Building a superpotential for the Cornell potential for strangeonium, one function at a time

In the continuum in three dimensions, H = −2∇² + V(r), in GeV and GeV⁻¹, for two quarks of mass 0.5, with V(r) = −0.4/r + 0.2r. Bound the lowest level E with ℓ = 0 and with ℓ = 1 by factorizing H. Errors are relative to the kinetic energy.

Bounds are rounded outwards (lower ones down, upper ones up). Errors come from the printed numbers, unless stated otherwise; those marked "under" are worst cases, rounded up.

For ℓ = 0 and any φ(r), let A = d/dr − 1/r + φ. On reduced radial functions H = 2A†A + L, where L = V + 2(φ′ + 2φ/r − φ²), so E ≥ inf L (Barta), as A†A ≥ 0. If the solution of Au = 0 has a finite norm and energy, it gives the upper bound ⟨L⟩. Maximizing inf L is a convex problem. Of 32 candidate terms, each step adds the one that does best and can be rounded and proved in interval arithmetic, with near ties going to the shorter formula. A few of the others, picked by rank, are compared with it, using unrounded and uncertified optima. The tables give each step's bounds, L at a few radii, and the time to round and prove the lower bound. Errors are measured from the middle of the node count's interval.

1. Alone, √(1 + r) leaves an error of 18%. Using a constant instead would make it 2.6 times as large, and using 1/(10 + r) instead would make it 3.6 times as large. With φ = 0.22√(1 + r), L = −0.4/r − 0.0968 + 0.1032r + 0.88√(1 + r)/r + 0.22/√(1 + r) ≥ 0.774, tightest at r ≈ 2.8. Here u = r exp(−11(1 + r)^(3/2)/75).
2. Adding r/√(100 + r²) removes 92% of the error. That gain would be 99% as large with e^(−0.1r), 83% with a constant and under 1% with 1/r. With φ = 0.126√(1 + r) + 0.624r/√(100 + r²), L = −0.4/r − 0.031752 + 0.168248r + 0.504√(1 + r)/r + 0.126/√(1 + r) − 0.314496r√(1 + r)/√(100 + r²) + 3.744/√(100 + r²) − 0.778752r²/(100 + r²) − 1.248r²/(100 + r²)^(3/2) ≥ 0.8392, tightest at r ≈ 1.9 and 5.7. Here u = r exp(−0.084(1 + r)^(3/2) − 0.624√(100 + r²)).
3. Adding 1/(10 + r) removes 83% of the error. That gain would be 99.9% as large with r/√(4 + r²), 70% with r/(4 + r²) and under 1% with 1/r. With φ = 0.223√(1 + r) + 0.2709r/√(100 + r²) − 1.23/(10 + r), φ′ = 0.1115/√(1 + r) + 27.09/(100 + r²)^(3/2) + 1.23/(10 + r)² and L ≥ 0.84368, tightest at r ≈ 2.0 and 4.9.
4. Adding 1/(1 + r) removes 77% of the error. That gain would be 89% as large with √r. With φ = 0.28√(1 + r) + 0.073r/√(100 + r²) − 2.0653/(10 + r) + 0.0273/(1 + r), φ′ = 0.14/√(1 + r) + 7.3/(100 + r²)^(3/2) + 2.0653/(10 + r)² − 0.0273/(1 + r)² and L ≥ 0.84439, tightest at r ≈ 1.4 and 4.1.
5. Adding √(10 + r) removes 96% of the error. That gain would be 99% as large with 1/(2 + r). With φ = 0.212√(1 + r) − 0.047r/√(100 + r²) − 4.3638/(10 + r) + 0.018002/(1 + r) + 0.097004√(10 + r), φ′ = 0.106/√(1 + r) − 4.7/(100 + r²)^(3/2) + 4.3638/(10 + r)² − 0.018002/(1 + r)² + 0.048502/√(10 + r) and L ≥ 0.8445893, tightest at r ≈ 0.55, 2.0 and 4.4.

A validated node count gives 0.844597069 < E < 0.844597070, with a kinetic energy near 0.396.
step | lower | error | upper | error | L(0.5) | L(1.6) | L(2.9) | L(4.6) | L(8) | time
1 | 0.774 | 18% | 0.8493 | 1.2% | 1.490 | 0.842 | 0.775 | 0.837 | 1.082 | 10 ms
2 | 0.8392 | 1.4% | 0.844647 | 0.013% | 0.9422 | 0.8406 | 0.8421 | 0.8411 | 0.8563 | 50 ms
3 | 0.84368 | 0.23% | 0.8445998 | 0.00069% | 0.8569 | 0.84396 | 0.84413 | 0.84373 | 0.8572 | 90 ms
4 | 0.84439 | 0.052% | 0.84459778 | 0.00018% | 0.84449 | 0.84440 | 0.84447 | 0.84445 | 0.85147 | 0.1 s
5 | 0.8445893 | 0.0020% | 0.8445970701 | under 3×10⁻⁷% | 0.8445936 | 0.8445940 | 0.8445937 | 0.8445897 | 0.8446081 | 0.2 s

Refitting without one term multiplies the final unrounded error by 200 (√(1 + r)), 9.9 (r/√(100 + r²)), 49 (1/(10 + r)), 57 (1/(1 + r)) and 26 (√(10 + r)). At step 5 the dual optimum (uncertified), the lowest-energy distribution that these terms can't rule out, puts probabilities 0.041, 0.491, 0.459 and 0.009 at r ≈ 0.552, 1.98, 4.40 and 9.73. Its ⟨r⟩ ≈ 3.10 and ⟨V⟩ ≈ 0.449 compare with the true 3.10 and 0.449.

For ℓ = 1, L = V + 2(φ′ + 4φ/r − φ²).

1. Alone, √(1 + r) leaves an error of 12%. Using a constant instead would make it 2.5 times as large, and using 1/(20 + r) instead would make it 3.2 times as large. With φ = 0.21√(1 + r), L = −0.4/r − 0.0882 + 0.1118r + 1.68√(1 + r)/r + 0.21/√(1 + r) ≥ 1.29, tightest at r ≈ 4.3. Here u = r² exp(−0.14(1 + r)^(3/2)).
2. Adding r/(400 + r²) removes 94% of the error. That gain would be 99.9% as large with r e^(−0.0025r²). With φ = 0.096√(1 + r) + 24.84r/(400 + r²), L = −0.4/r − 0.018432 + 0.181568r + 0.768√(1 + r)/r + 0.096/√(1 + r) − 9.53856r√(1 + r)/(400 + r²) + 248.4/(400 + r²) − 1333.4112r²/(400 + r²)² ≥ 1.348, tightest at r ≈ 3.4 and 7.1. Here u = r² (400 + r²)^(−12.42) exp(−0.064(1 + r)^(3/2)).
3. Adding 1/(20 + r) removes 77% of the error. That gain would be 97% as large with a constant. With φ = 0.232√(1 + r) + 8.8r/(400 + r²) − 3.64/(20 + r), φ′ = 0.116/√(1 + r) − 8.8(20 + r)(r − 20)/(400 + r²)² + 3.64/(20 + r)² and L ≥ 1.35061, tightest at r ≈ 3.4.

A validated node count gives 1.35140411 < E < 1.35140412, with a kinetic energy near 0.516.
step | lower | error | upper | error | L(1) | L(3) | L(4.5) | L(6.4) | L(10) | time
1 | 1.29 | 12% | 1.3568 | 1.0% | 2.148 | 1.339 | 1.291 | 1.356 | 1.610 | 10 ms
2 | 1.348 | 0.66% | 1.351448 | 0.0085% | 1.4947 | 1.3486 | 1.3496 | 1.3487 | 1.3716 | 40 ms
3 | 1.35061 | 0.15% | 1.3514064 | 0.00044% | 1.3755 | 1.35077 | 1.35097 | 1.35076 | 1.36010 | 80 ms

These factorizations alone put the excitation energy between 0.50601 and 0.50682.